Anderson's cluster bound for the quantum Blume–Capel model on the infinite triangular lattice

Each site is bonded to its six nearest neighbours. For spins 1, H = Σ J SᵢᶻSⱼᶻ + Σ D (Sᵢᶻ)² − Σ h Sᵢˣ. Enclose the ground-state energy per site, e₀, for
  (a) J = −1; D = 2; h = 6
  (b) J = −1; D = 1; h = 8
  (c) J = −1; D = 2; h = 4

Bounds are rounded outwards (lower ones down, upper ones up). Percentages come from the rounded numbers as printed.

(a) The lattice contains a triangle, with bonds 1–2, 1–3, 2–3. Let K be the same model on this cluster, with J = −3; D = 2; h = 6. Its couplings total ΣJ = −9, ΣD = 6, Σh = 18, which is what H has for 3 sites, counting half of each bond at a site. The lattice's symmetries reach every site and every bond, so all copies of K add up to a multiple of H. Hence e₀ is at least K's lowest level divided by that number of sites.

To avoid roots, write each coefficient as ψ times √2 for every site with Sᶻ = 0. No off-diagonal element is positive, so by Perron–Frobenius some ground state is nonnegative and has every symmetry. Up to the site permutations (1 2 3) and (1 2), and flipping all spins, the amplitudes (with their weights) are ψ₁ on ↑↑↑ (2), ψ₂ on ↑↑0 (12), ψ₃ on ↑↑↓ (6), ψ₄ on ↑00 (24), ψ₅ on ↑0↓ (12), ψ₆ on 000 (8). The weight w counts the configurations that share an amplitude, times 2 for each site with Sᶻ = 0. K is symmetric for the squared norm Σ wψ², and ⟨K⟩ = Σ wψ(Kψ)/Σ wψ². On the amplitudes, K acts as
  (Kψ)₁ = −3ψ₁ − 18ψ₂
  (Kψ)₂ = −3ψ₁ + ψ₂ − 3ψ₃ − 12ψ₄
  (Kψ)₃ = −6ψ₂ + 9ψ₃ − 12ψ₅
  (Kψ)₄ = −6ψ₂ + 2ψ₄ − 6ψ₅ − 6ψ₆
  (Kψ)₅ = −6ψ₃ − 12ψ₄ + 7ψ₅
  (Kψ)₆ = −18ψ₄
For any positive ψ, the lowest level is a weighted average of the entry-by-entry ratios Kψ/ψ, as the overlap of ψ with that nonnegative ground state shows. So the least ratio is a lower bound (Barta). ψ = (97, 68, 37, 61, 42, 70) gives Kψ = (−1515, −1066, −579, −958, −660, −1098), so e₀ ≥ (−110/7)/3 = −110/21 ≥ −5.2381.

For an upper bound, give every site the unnormalized amplitudes (4, 4√2, 3) on ↑, 0, ↓, with ⟨Sᶻ⟩ = 7/57, ⟨(Sᶻ)²⟩ = 25/57 and ⟨Sˣ⟩ = 56/57. With 3 bonds per site, e₀ ≤ −3·(7/57)·(7/57) + 2·(25/57) − 6·(56/57) = −5483/1083 ≤ −5.0627.

Hence −5.2381 ≤ e₀ ≤ −5.0627, a gap of 2.7% of the trial energy's depth below the spectrum's mean (at 4/3).

(b) The lattice contains a triangle, with bonds 1–2, 1–3, 2–3. Let K be the same model on this cluster, with J = −3; D = 1; h = 8. Its couplings total ΣJ = −9, ΣD = 3, Σh = 24, which is what H has for 3 sites.

Now
  (Kψ)₁ = −6ψ₁ − 24ψ₂
  (Kψ)₂ = −4ψ₁ − ψ₂ − 4ψ₃ − 16ψ₄
  (Kψ)₃ = −8ψ₂ + 6ψ₃ − 16ψ₅
  (Kψ)₄ = −8ψ₂ + ψ₄ − 8ψ₅ − 8ψ₆
  (Kψ)₅ = −8ψ₃ − 16ψ₄ + 5ψ₅
  (Kψ)₆ = −24ψ₄
ψ = (79, 56, 37, 48, 38, 50) gives Kψ = (−1818, −1288, −834, −1104, −874, −1152), so e₀ ≥ (−576/25)/3 = −7.68.

For an upper bound, give every site the unnormalized amplitudes (1, √2, 1) on ↑, 0, ↓, with ⟨Sᶻ⟩ = 0, ⟨(Sᶻ)²⟩ = 1/2 and ⟨Sˣ⟩ = 1. With 3 bonds per site, e₀ ≤ 1/2 − 8 = −15/2 = −7.5.

Hence −7.68 ≤ e₀ ≤ −7.5, a gap of 2.2% of the trial energy's depth below the spectrum's mean (at 2/3).

(c) The lattice contains a triangle, with bonds 1–2, 1–3, 2–3. Let K be the same model on this cluster, with J = −3; D = 2; h = 4. Its couplings total ΣJ = −9, ΣD = 6, Σh = 12, which is what H has for 3 sites.

Now
  (Kψ)₁ = −3ψ₁ − 12ψ₂
  (Kψ)₂ = −2ψ₁ + ψ₂ − 2ψ₃ − 8ψ₄
  (Kψ)₃ = −4ψ₂ + 9ψ₃ − 8ψ₅
  (Kψ)₄ = −4ψ₂ + 2ψ₄ − 4ψ₅ − 4ψ₆
  (Kψ)₅ = −4ψ₃ − 8ψ₄ + 7ψ₅
  (Kψ)₆ = −12ψ₄
ψ = (31, 18, 8, 15, 9, 18) gives Kψ = (−309, −180, −72, −150, −89, −180), so e₀ ≥ (−10)/3 = −10/3 ≥ −3.3334.

For an upper bound, give every site the unnormalized amplitudes (3, 4√2, 3) on ↑, 0, ↓, with ⟨Sᶻ⟩ = 0, ⟨(Sᶻ)²⟩ = 9/25 and ⟨Sˣ⟩ = 24/25. With 3 bonds per site, e₀ ≤ 2·(9/25) − 4·(24/25) = −3.12.

Hence −3.3334 ≤ e₀ ≤ −3.12, a gap of 4.8% of the trial energy's depth below the spectrum's mean (at 4/3).